Diffusion coefficient of a lattice gas whose particles have two internal states

Each site of an infinite chain is empty (0) or holds one particle, in state X or Y. Strings of adjacent sites change at these rates:
X0 ⇌ 0X: 2 both ways
XY ⇌ YX: 1 both ways
X ⇌ Y: 1 both ways
XX ⇌ YY: 1 both ways
In equilibrium the sites are independent, and 0, X, Y have probabilities 1/2, 1/4, 1/4. Particles are conserved, so there is no gap: if nothing else is conserved, hydrodynamics predicts that a wave of small wave number k relaxes at the rate Dk². Bound the Green–Kubo coefficient D.

Bounds are rounded outwards (lower ones down, upper ones up). Percentages come from the printed bounds, and the one after “at least” is rounded down.

The density is 1/2, and the particle number's variance per site is χ = 1/4. By the Varadhan–Spohn formula, Dχ is the infimum of ΣPc(d + δG)². The sum is over the forward moves, of probability P, rate c and particle displacement d, and δG is the change in any weighted count G of local patterns. G = 0 gives Dχ ≤ (1/8)(2) = 1/4, so D ≤ 1.

Upper bounds. Let N count a pattern, with * for any site. Scaling one count optimally removes b²/A, where b = ΣPc·d·δG and A = ΣPc·δG². For G = N(XY) − N(YX), the flux Pc splits by (d, δG), apart from (0, 0), as (0, −2): 1/64, (0, −1): 7/64, (0, 1): 5/64, (1, 0): 9/64, (1, 1): 3/32, (1, 2): 1/64. The distinct gains from a pattern of up to 3 sites that contains no 0, alone or less its mirror image:
G | b | A | D ≤
N(XY) | 1/16 | 7/32 | 0.9286
N(XXY) | 1/64 | 45/512 | 0.9889
N(XY) − N(YX) | 1/8 | 13/32 | 0.8462
N(XXY) − N(YXX) | 1/32 | 69/512 | 0.9711
Together, N(XY) − N(YX) and N(X*Y) − N(Y*X) have A = [[13,−3], [−3,14]]/32 and b = (1/8, 0). The weights −A⁻¹b = (−56/173, −12/173) remove b·A⁻¹b, and give D ≤ 0.8382.

Lower bounds. Take other reversible rates a, of either sign, on the same moves, such that forward minus backward rates in a window equal h(window less its last site) − h(window less its first). Then ΣPa·δG = 0 for every G, and Cauchy–Schwarz gives Dχ ≥ (ΣPad)²/Σ(Pa²/c).
With each rule padded to 2 sites (an odd extra site goes on the right), take a = 4 for X0→0X, 3 for XY→YX, 1 for XX→YX, 1 for XY→YY, −1 for XX→YY, and otherwise 0. Then h = 4[X], where brackets test a pattern. So Dχ ≥ (1/2)²/(7/4), and D ≥ 4/7.
With each rule padded to 3 sites (an odd extra site goes on the right), take a = 16 for X00→0X0, 16 for X0X→0XX, 16 for X0Y→0XY, 6 for XY0→YX0, 3 for XYX→YXX, 3 for XYY→YXY, 6 for 0XX→0YX, 6 for 0XY→0YY, −4 for XX0→XY0, −1 for XXX→XYX, −1 for XXY→XYY, −4 for YX0→YY0, −1 for YXX→YYX, −1 for YXY→YYY, −2 for XX0→YY0, 1 for XXX→YYX, 1 for XXY→YYY, and otherwise 0. Then h = 16[X*] − 6[XX] − 6[XY] + 6[YX] + 6[YY]. So Dχ ≥ (2)²/(167/8), and D ≥ 128/167.

Optimizing over all patterns, or all such rates, within a window:
sites | independent choices of a | D ≥ | D ≤ | seconds
2 | 2 | 0.5714 | 0.8462 | <0.01
3 | 6 | 0.7671 | 0.8355 | 0.01
4 | 19 | 0.8097 | 0.8345 | 0.09
5 | 55 | 0.8299 | 0.8343 | 0.9
6 | 168 | 0.8322 | – | 1

So 0.8322 ≤ D ≤ 0.8343, a width of 0.25% of the upper bound. The uncorrelated estimate G = 0 is too high by at least 19%. With the same rates at other densities (a on 5 sites, G on 4):
density | bound from G = 0 | D ≥ | D ≤
1/10 | 1.000 | 0.9613 | 0.9631
1/4 | 1.000 | 0.9081 | 0.9116
3/4 | 1.000 | 0.7621 | 0.7662
9/10 | 1.000 | 0.7253 | 0.7286